Weighted clusters for the spin-1/2 Heisenberg model in a field on the octahedral lattice, h = 1.2

Spins 1/2 sit on the infinite octahedral lattice (corner-sharing octahedra, as the anions of a cubic perovskite). Its 3D cell has three sites (A1 to A3), and A2(−1,0,0) is A2 shifted by (−1,0,0) cells. Each cell's twelve bonds are equivalent, with J = 1: A1–A2, A1–A2(−1,0,0), A1–A2(0,0,1), A1–A2(−1,0,1), A1–A3, A1–A3(−1,0,0), A1–A3(0,1,0), A1–A3(−1,1,0), A2–A3, A2–A3(0,1,0), A2–A3(0,0,−1), A2–A3(0,1,−1).
H = Σ J Sᵢ·Sⱼ − h Σ Sᶻᵢ counts each bond once, with h = 1.2 and ħ = 1. Bound the ground-state energy per site, e.

Bounds are rounded outwards (lower ones down, upper ones up), and a tiny safety margin can shift even round values. Unless stated otherwise, gaps and percentages come from the printed numbers.

Let c be the mean of ⟨S·S⟩ over the bonds and m that of ⟨Sᶻ⟩ over the sites. Then e = 4c − 1.2 m. Let each bond take the field 0.15 |J| from each end. One bond splits by its total Sᶻ, with levels −0.75, 0.25, 0.1, 0.4. Term by term, e ≥ −4 × 0.75 = −3.0000.

Any state bounds e from above. These repeat a unit along the given cell vectors, perhaps with commuting or disjoint gates on top, so that interval arithmetic can evaluate them on the infinite lattice.
optimized unit | repeated by | e ≤
three unentangled spins | (1,0,0) (0,1,0) (0,0,1) | −0.56 + 10⁻⁶
three spins with 12 commuting gates exp(−iθSᶻSᶻ), one a bond, in local axes | (1,0,0) (0,1,0) (0,0,1) | −0.6920
one 12-site cluster | (1,1,−2) (1,0,1) (0,1,1) | −0.6491
one 12-site cluster joined by three 4-site gates | (1,1,−2) (1,0,1) (0,1,1) | −0.6877

For Anderson's cluster bound, spread one cell's total couplings, 12 for c and −3.6 for m, over the matching terms in a cluster, to make an operator W. Averaged over its symmetry copies, ⟨W⟩ = 3e in the ground state, so e ≥ λ/3 for its lowest eigenvalue λ. The weights can be tuned, and other terms added with weights that cancel over equivalent places, since neither changes that average. These are six of 48 clusters tried with tuned weights, each the best trade-off of bound and simplicity in its size range, except V, picked as a weaker contrast:
I, A1 with four of its eight neighbours: A1, A2(−1,0,0), A3(−1,0,0), A3(−1,1,0), A2(−1,0,1)
II, a triangle with four of its 15 neighbours: A1, A2, A3, A1(1,0,0), A3(0,1,0), A1(0,0,−1), A3(0,0,−1)
III, A1 with its eight neighbours: A1, A2, A3, A2(−1,0,0), A2(0,0,1), A3(−1,0,0), A3(0,1,0), A2(−1,0,1), A3(−1,1,0)
IV, A1 with its eight neighbours and two further sites: A1, A2, A3, A2(−1,0,0), A2(0,0,1), A3(−1,0,0), A3(0,1,0), A2(−1,0,1), A3(−1,1,0), A1(1,0,0), A1(−1,0,0)
V, a triangle with six of its 15 neighbours and three further sites: A1, A2, A3, A1(0,−1,0), A1(0,0,−1), A2(−1,0,0), A2(0,−1,0), A3(−1,0,0), A3(0,0,−1), A1(0,−1,−1), A2(−1,−1,0), A3(−1,0,−1)
VI, a square with two of its 18 neighbours and eight further sites: A1, A2, A1(1,0,0), A2(0,0,1), A3, A3(0,1,0), A1(0,1,0), A1(0,−1,0), A2(0,1,0), A2(0,−1,0), A1(1,1,0), A1(1,−1,0), A2(0,1,1), A2(0,−1,1)

The table has certified lower bounds on e, with the number of free weights in brackets. The gap is from a row's best bound to the best trial state's energy, relative to that energy's magnitude, 0.6920.
cluster | sites | bonds | equal weights | tuned weights | added pair terms | added three-site terms | gap | seconds
I | 5 | 8 | −1.1201 | −1.0413 (2) | −1.0303 (4) | −1.0001 (8) | 45% | 0.2
II | 7 | 11 | −1.0858 | −0.9207 (9) | −0.9178 (23) | −0.8995 (67) | 30% | 0.7
III | 9 | 16 | −1.0751 | −0.8575 (2) | −0.8523 (4) | −0.8458 (8) | 22% | 2
IV | 11 | 24 | −0.9515 | −0.8535 (4) | −0.8432 (10) | −0.8342 (24) | 21% | 6
V | 12 | 24 | −0.9438 | none free | none free | none free | 36% | 0.4
VI | 14 | 28 | −1.0224 | −0.8458 (5) | −0.8202 (15) | not run | 19% | 6
On VI, tuned weights close 53% of the gap from −1.0224 and added pair terms 7.7%. The 11 sites of IV beat the 12 of V by 0.1096.

Number the sites of VI from 1 to 14. Each row's terms share its weight evenly.
for | terms | equal weight | mean in a ground state of that W | tuned weight
c | 1–2, 1–4, 2–3, 3–4 | 12/7 | −0.250 | 1.729
c | 1–5, 1–6, 2–5, 2–6, 3–5, 3–6, 4–5, 4–6 | 24/7 | −0.176 | 4.952
c | 5–8, 5–10, 5–12, 5–14, 6–7, 6–9, 6–11, 6–13 | 24/7 | −0.194 | 4.138
c | 7–9, 7–13, 8–10, 8–14, 9–11, 10–12, 11–13, 12–14 | 24/7 | −0.250 | 1.181
m | 1, 2, 3, 4 | −36/35 | 0.205 | −1.234
m | 5, 6 | −18/35 | −0.298 | −1.513
m | 7, 8, 9, 10, 11, 12, 13, 14 | −72/35 | 0.222 | −0.853
Equal weights let m be −0.298 on site 5 but 0.222 on the equivalent site 7. Tuning gives these two terms the weights −0.76 and −0.11, and both means become 0.082 in a mixture of the tuned W's lowest states. For total Sᶻ = 3, 4, 5, 6, 7, W's lowest levels are −2.5135, −2.5238, −2.5374, −0.8860, 1.2000, and no other sector goes below the least of them. With these rounded weights, interval Cholesky factorization proves W ≥ −2.5375, so e ≥ −0.8459. The table's −0.8458 comes from a separate certificate, with the weights tuned to seven decimals.

That optimum still tells apart operators that the lattice makes equivalent. Added terms equalize the sets (a), (b) and (c) in turn, each the best of up to four tried, using seven of the ten further free weights.
set | added terms | mean just before its turn | weight
(a) | Sᶻ₁Sᶻ₃, Sᶻ₂Sᶻ₄ | 0.131 | 0.784
(a) | Sᶻ₅Sᶻ₆ | 0.050 | −1.728
(a) | Sᶻ₇Sᶻ₁₁, Sᶻ₈Sᶻ₁₂, Sᶻ₉Sᶻ₁₃, Sᶻ₁₀Sᶻ₁₄ | 0.146 | 0.944
(b) | SˣSˣ + SʸSʸ on 1–3, 2–4 | 0.160 | 0.61
(b) | SˣSˣ + SʸSʸ on 5–6 | 0.105 | −1.097
(b) | SˣSˣ + SʸSʸ on 7–11, 8–12, 9–13, 10–14 | 0.160 | 0.487
(c) | SˣSˣ + SʸSʸ on 1–2, 1–4, 2–3, 3–4 | −0.134 | 0.135
(c) | SˣSˣ + SʸSʸ on 1–5, 1–6, 2–5, 2–6, 3–5, 3–6, 4–5, 4–6 | −0.120 | 0.946
(c) | SˣSˣ + SʸSʸ on 5–8, 5–10, 5–12, 5–14, 6–7, 6–9, 6–11, 6–13 | −0.120 | −0.621
(c) | SˣSˣ + SʸSʸ on 7–9, 7–13, 8–10, 8–14, 9–11, 10–12, 11–13, 12–14 | −0.136 | −0.46
The seven earlier weights are now 1.342, 3.782, 5.171, 1.705, −1.04, −1.446, −1.114. With this rounding, W ≥ −2.4610, so e ≥ −0.8204, a gain of 0.0255. With unrounded weights, the three steps bring 33%, 62% and 4% of the gain (99% in all, owing to rounding). The table's −0.8202 comes from a separate certificate, with all 15 free weights tuned to seven decimals.

The best lower bound is the table's entry for VI with added pair terms, whose certificate isn't printed. So −0.8202 ≤ e ≤ −0.6920, which is 0.1320 to 0.2602 below the unentangled state's −0.56. Diagonalizing 12 sites with periods (1,1,1) (1,1,−1) (1,−1,1) gives an uncertified −0.7667.
uncertified mean | optimum of cluster VI | best trial state | difference × coefficient in e
c | −0.1827 | −0.1399 | 0.1712
m | 0.0743 | 0.1105 | −0.0434
The last column adds up to 0.1278, which differs from cluster VI's gap of 0.1282 owing to rounding.

Retuning cluster IV, without added terms, at other values of h gives these bounds, beside its uncertified means:
h | e ≥ | c | m
0.45 | −0.8101 | −0.20 | 0.03
0.7 | −0.8208 | −0.20 | 0.05
0.95 | −0.8359 | −0.19 | 0.07
1.45 | −0.8748 | −0.18 | 0.09
1.7 | −0.9001 | −0.18 | 0.11
2.2 | −0.9687 | −0.15 | 0.17
Used as a trial state at another h, the original ground state has energy e + (−m)(h − 1.2), which can't be below that row's bound. Since e ≤ −0.6920, h = 2.2 gives m ≤ (−0.9687 + 0.6920)/(−1) ≤ 0.277 and h = 0.45 gives m ≥ (−0.8101 + 0.6920)/0.75 ≥ −0.158.